Rydberg blockade on a 17-site fragment of the body-centred cubic lattice, at detuning Δ = 6

Among 17 atoms, the blockaded pairs are 1–2, 1–3, 1–5, 1–6, 2–8, 2–9, 3–8, 3–9, 4–10, 4–11, 5–9, 5–11, 6–9, 6–12, 7–12, 7–13, 8–14, 8–15, 9–14, 9–15, 10–16, 11–16, 12–17, 13–17. No such pair may be doubly excited. In units of half the Rabi frequency, H = −Σ σˣᵢ − Δk on the allowed configurations, where k counts excited atoms and Δ = 6. Bound the lowest energy E₀.

Bounds, including those on Hψ/ψ, ⟨k⟩ and the cliques' levels, are rounded outwards (lower ones down, upper ones up). Widths come from the printed bounds.

Keeping the blockade only inside the cliques {1,5}, {2}, {3,9}, {4,11}, {6}, {7,13}, {8,15}, {10,16}, {12,17}, {14} enlarges the space, which can only lower the energy. Each clique is then a superatom whose drive grows as √size, with lowest level −(6 + √(36 + 4×2))/2 > −6.317 and −(6 + √(36 + 4×1))/2 > −6.163, so E₀ ≥ −7×6.317 − 3×6.163 = −62.708.

Off-diagonal elements are ≤ 0, so E₀ ≥ min Hψ/ψ for any ψ > 0 (Barta). The N(k) configurations with k excitations leave at most F(k) atoms free to be excited. Take ψ = 3.6ᵏ. Then Hψ/ψ (last column) is lowest for an excited set that leaves the most free:
k | N | such a set | its free atoms | F | −k/3.6 − 6k − 3.6F ≥
0 | 1 | {} | {1…17} | 17 | −61.2
1 | 17 | {4} | {1,2,3,5…9,12…17} | 14 | −56.68
2 | 112 | {4,16} | {1,2,3,5…9,12,13,14,15,17} | 13 | −59.36
3 | 373 | {2,3,14} | {4,5,6,7,10,11,12,13,15,16,17} | 11 | −58.44
4 | 694 | {2,3,14,15} | {4,5,6,7,10,11,12,13,16,17} | 10 | −61.12
5 | 775 | {2,3,5,14,15} | {4,6,7,10,12,13,16,17} | 8 | −60.19
6 | 556 | {2,3,4,5,14,15} | {6,7,12,13,16,17} | 6 | −59.27
7 | 265 | {2,3,4,5,14,15,16} | {6,7,12,13,17} | 5 | −61.95
8 | 81 | {2…6,14,15,16} | {7,13,17} | 3 | −61.03
9 | 14 | {2…7,14,15,16} | {17} | 1 | −60.1
10 | 1 | {2…7,14,15,16,17} | {} | 0 | −62.78
So this ψ gives E₀ ≥ −62.78. From above, ψ = 8.3ᵏ weights the rows by N×68.89ᵏ, mostly k = 8 (1.4%), k = 9 (16.6%) and k = 10 (81.9%). The unrounded weights give ⟨k⟩ ≥ 9.803, so E₀ ≤ −(6 + 2/8.3)⟨k⟩ ≤ −61.18.

Now let ψ be any function of k. Barta gives E₀ ≥ −61.83 if every ratio r(k) = ψ(k+1)/ψ(k) has F(k)r(k) ≤ 61.83 − 6k − k/r(k−1). Rounding each down:
  r(0) = 61.83/17 → 3.637
  r(1) = (61.83 − 6 − 1/3.637)/14 → 3.968
  r(2) = (61.83 − 12 − 2/3.968)/13 → 3.794
  r(3) = (61.83 − 18 − 3/3.794)/11 → 3.912
  r(4) = (61.83 − 24 − 4/3.912)/10 → 3.68
  r(5) = (61.83 − 30 − 5/3.68)/8 → 3.808
  r(6) = (61.83 − 36 − 6/3.808)/6 → 4.042
  r(7) = (61.83 − 42 − 7/4.042)/5 → 3.619
  r(8) = (61.83 − 48 − 8/3.619)/3 → 3.873
  r(9) = (61.83 − 54 − 9/3.873)/1 → 5.506
and finally 61.83 − 60 − 10/5.506 ≈ 0.014 ≥ 0. This is a tridiagonal eigenproblem with squared off-diagonals (k+1)F(k) = 17, 28, 39, 44, 50, 48, 42, 40, 27, 10. Rayleigh's upper bound replaces F(k) by its mean (k+1)N(k+1)/N(k), giving 17, 2²×112/17 ≈ 26.4, 3²×373/112 ≈ 30.0, 4²×694/373 ≈ 29.8, 5²×775/694 ≈ 27.9, 6²×556/775 ≈ 25.8, 7²×265/556 ≈ 23.4, 8²×81/265 ≈ 19.6, 9²×14/81 ≈ 14.0, 10²×1/14 ≈ 7.14.

Or each excited atom brings its own factor:
atoms | neighbours | factor | true occupation ≈
4, 7, 16, 17 | 4: {10,11} | 5.92 | 0.97
10, 13 | 10: {4,16} | 0.36 | <0.0001
14, 15 | 14: {8,9} | 5.92 | 0.97
2, 3 | 2: {1,8,9} | 5.92 | 0.97
5, 6 | 5: {1,9,11} | 5.92 | 0.97
11, 12 | 11: {4,5,16} | 0.36 | <0.0001
1 | 1: {2,3,5,6} | 0.36 | <0.0001
8 | 8: {2,3,14,15} | 0.36 | <0.0001
9 | 9: {2,3,5,6,14,15} | 0.36 | <0.0001
Of the 2889 configurations, none is worse than the first of these three:
  none excited, all free: −7×0.36 − 10×5.92 ≥ −61.720
  {2…7,14,15,16,17} excited, none free: −60 − 10/5.92 ≥ −61.690
  {2,3,4,5,14,15,16} excited, {6,7,12,13,17} free: −42 − 7/5.92 − 3×5.92 − 2×0.36 ≥ −61.663
So E₀ ≥ −61.720, against −62.78 with one factor.

Barta's and Rayleigh's bounds, each optimized separately, with parameters counted after symmetry and widths relative to the 1.62299 that driving provably gains below −60:
  ψ(k), from the two tridiagonal eigenvalues (10 parameters): [−61.8201, −61.1847], 39%
  a factor per excited atom (9 parameters, 0.1 s): [−61.6892, −61.6229], 4.1%
  × a function of k (18 parameters, 0.2 s): [−61.6296, −61.6229], 0.41%
  × a factor per free atom (27 parameters, 0.5 s): [−61.623025, −61.622990], 0.0022%
  × second-neighbour pair factors (38 parameters, 0.4 s): [−61.623005, −61.622990], <0.001%
  eigenvector (all 2889 configurations): [−61.622991, −61.622990]

Eigenvectors also give E₀ ≥ −59.1898 at Δ = 5.75 and −64.0612 at 6.25. By concavity in Δ, the ground state's ⟨k⟩ lies between 4(61.62299 − 59.1898) = 9.73276 and 4(64.0612 − 61.62299) = 9.75284. So a measurement finds the one maximum independent set with probability ≥ ⟨k⟩ − 9 ≥ 0.73276 (numerically 0.77).